Low levels of a power-law potential, bounded by tangent power laws

In the continuum in three dimensions, H = −∇² + V(r) (ħ = 1, mass ½), with V(r) = r^(4/3). A level (n,ℓ) has n radial nodes and angular momentum ℓ. Bound (0,0), (0,1), (1,0), (1,1), (2,0), (1,2), (0,4), (2,1) and (3,0), with errors relative to each level's kinetic energy.

Bounds are rounded outwards (lower ones down, upper ones up). Errors and gaps come from the printed numbers.

Here V′ = 4r^(1/3)/3 is positive, and V″ = 4/(9r^(2/3)). If V is a convex function of h(r), each tangent c + a h lies below V and bounds every level from below, by min–max. Concavity gives upper bounds. Any contact radius t is valid. The tables round the best t, and give the tangent's a and c, the level in the potential a h, and the bound that results. Errors are measured from the middle of the node count's intervals, in the last table.

For h = −1/r, rV″ + 2V′ = 28r^(1/3)/9 is positive, so V is convex in h. Then a = 4t^(7/3)/3 and c = 7t^(4/3)/3. The Coulomb levels give E ≥ c − 0.25a²/N², with N = n + ℓ + 1. This is best where t³V′ = 4t^(10/3)/3 equals 2N².
level | N | t | a | c | level of a h | lower | error
(0,0) | 1 | 1.13 | 1.773 | 2.746 | −0.786 | 1.96 | 61%
(0,1) | 2 | 1.71 | 4.6623 | 4.771 | −1.359 | 3.41 | 35%
(1,0) | 2 | 1.71 | 4.6623 | 4.771 | −1.359 | 3.41 | 83%
(1,1) | 3 | 2.2 | 8.393 | 6.676 | −1.957 | 4.71 | 62%
(2,0) | 3 | 2.2 | 8.393 | 6.676 | −1.957 | 4.71 | 89%
(1,2) | 4 | 2.6 | 12.394 | 8.342 | −2.400 | 5.94 | 50%
(0,4) | 5 | 3 | 17.307 | 10.096 | −2.995 | 7.10 | 16%
(2,1) | 4 | 2.6 | 12.394 | 8.342 | −2.400 | 5.94 | 73%
(3,0) | 4 | 2.6 | 12.394 | 8.342 | −2.400 | 5.94 | 91%

For h = r², rV″ − V′ = −8r^(1/3)/9 is negative, so V is concave in h. Then a = 2/(3t^(2/3)) and c = t^(4/3)/3. The oscillator gives E ≤ c + M√a, with M = 4n + 2ℓ + 3. This is best where t³V′ = 4t^(10/3)/3 equals 0.5M².
level | M | t | a | c | level of a h | upper | error
(0,0) | 3 | 1.44 | 0.5228 | 0.542 | 2.169 | 2.72 | 12%
(0,1) | 5 | 1.96 | 0.4257 | 0.818 | 3.262 | 4.08 | 6.8%
(1,0) | 7 | 2.4 | 0.3719 | 1.071 | 4.269 | 5.34 | 12%
(1,1) | 9 | 2.8 | 0.3356 | 1.315 | 5.214 | 6.53 | 10%
(2,0) | 11 | 3.1 | 0.3136 | 1.507 | 6.160 | 7.67 | 12%
(1,2) | 11 | 3.1 | 0.3136 | 1.507 | 6.160 | 7.67 | 8.8%
(0,4) | 11 | 3.1 | 0.31357 | 1.5067 | 6.1597 | 7.667 | 3.2%
(2,1) | 13 | 3.5 | 0.2892 | 1.771 | 6.991 | 8.77 | 11%
(3,0) | 15 | 3.8 | 0.27377 | 1.977 | 7.848 | 9.83 | 12%

For h = r, V″ = 4/(9r^(2/3)) is positive, so V is convex in h. Then a = 4t^(1/3)/3 and c = −t^(4/3)/3. By scaling, E ≥ c + ε a^(2/3), where ε is a node-count bound for −∇² + r.
level | ε | t | a | c | level of a h | lower | error
(0,0) | 2.3381 | 1.37 | 1.4809 | −0.5072 | 3.0377 | 2.530 | 6.3%
(0,1) | 3.3612 | 1.9 | 1.6514 | −0.7844 | 4.6960 | 3.911 | 3.8%
(1,0) | 4.0879 | 2.3 | 1.760 | −1.012 | 5.959 | 4.94 | 7.6%
(1,1) | 4.8844 | 2.7 | 1.8566 | −1.253 | 7.378 | 6.12 | 6.1%
(2,0) | 5.5205 | 3 | 1.923 | −1.442 | 8.537 | 7.09 | 7.5%
(1,2) | 5.6297 | 3 | 1.923 | −1.442 | 8.706 | 7.26 | 5.1%
(0,4) | 5.7944 | 3.1 | 1.94413 | −1.5067 | 9.0259 | 7.519 | 1.7%
(2,1) | 6.2076 | 3.3 | 1.985 | −1.638 | 9.805 | 8.16 | 6.8%
(3,0) | 6.7867 | 3.6 | 2.04349 | −1.8391 | 10.9288 | 9.08 | 7.7%

For h = r^(3/2), rV″ − V′/2 = −2r^(1/3)/9 is negative, so V is concave in h. Then a = 8/(9t^(1/6)) and c = t^(4/3)/9. By scaling, E ≤ c + ε a^(4/7), where ε is a node-count bound for −∇² + r^(3/2).
level | ε | t | a | c | level of a h | upper | error
(0,0) | 2.7081 | 1.41 | 0.839417 | 0.175678 | 2.450323 | 2.627 | 3.0%
(0,1) | 4.2509 | 1.93 | 0.79663 | 0.2670 | 3.7330 | 4.000 | 1.8%
(1,0) | 5.5857 | 2.3 | 0.77368 | 0.3373 | 4.8239 | 5.162 | 3.3%
(1,1) | 6.9661 | 2.7 | 0.753275 | 0.4177 | 5.9249 | 6.343 | 2.8%
(2,0) | 8.2269 | 3.1 | 0.73613 | 0.5022 | 6.9057 | 7.408 | 3.3%
(1,2) | 8.3108 | 3.1 | 0.73613 | 0.5022 | 6.9762 | 7.479 | 2.3%
(0,4) | 8.4507 | 3.1 | 0.73613 | 0.5022 | 7.0936 | 7.596 | 0.82%
(2,1) | 9.521 | 3.4 | 0.72488 | 0.5681 | 7.9220 | 8.50 | 3.3%
(3,0) | 10.732 | 3.7 | 0.7147 | 0.636 | 8.858 | 9.50 | 3.5%

A validated node count gives the true levels. They are shown with the gap between the best bounds above and the uncertified kinetic energy and mean radius:
level | E between | envelope gap | ⟨T⟩ | ⟨r⟩
(0,0) | 2.5954 and 2.5955 | 9.3% | 1.04 | 1.35
(0,1) | 3.9715 and 3.9716 | 5.6% | 1.59 | 1.88
(1,0) | 5.0942 and 5.0943 | 11% | 2.04 | 2.23
(1,1) | 6.2738 and 6.2739 | 8.9% | 2.51 | 2.62
(2,0) | 7.3104 and 7.3105 | 11% | 2.92 | 2.92
(1,2) | 7.4099 and 7.4100 | 7.4% | 2.96 | 2.99
(0,4) | 7.5710 and 7.5711 | 2.5% | 3.03 | 3.09
(2,1) | 8.388 and 8.389 | 10% | 3.36 | 3.25
(3,0) | 9.368 and 9.369 | 11% | 3.75 | 3.51

Of the eight steps between these levels in order of energy, the envelopes prove (0,0) < (0,1), (0,1) < (1,0), (1,0) < (1,1), (1,1) < (2,0), (1,2) < (0,4), (0,4) < (2,1) and (2,1) < (3,0). Convexity in −1/r itself (Baumgartner–Grosse–Martin) puts (1,0) above (0,1), (2,0) above (1,1), (2,1) above (1,2) and (3,0) above (2,1), in fact by 1.1, 1.0, 0.98 and 0.98. Concavity in r² puts (2,0) below (1,2) and (1,2) below (0,4), in fact by 0.10 and 0.16.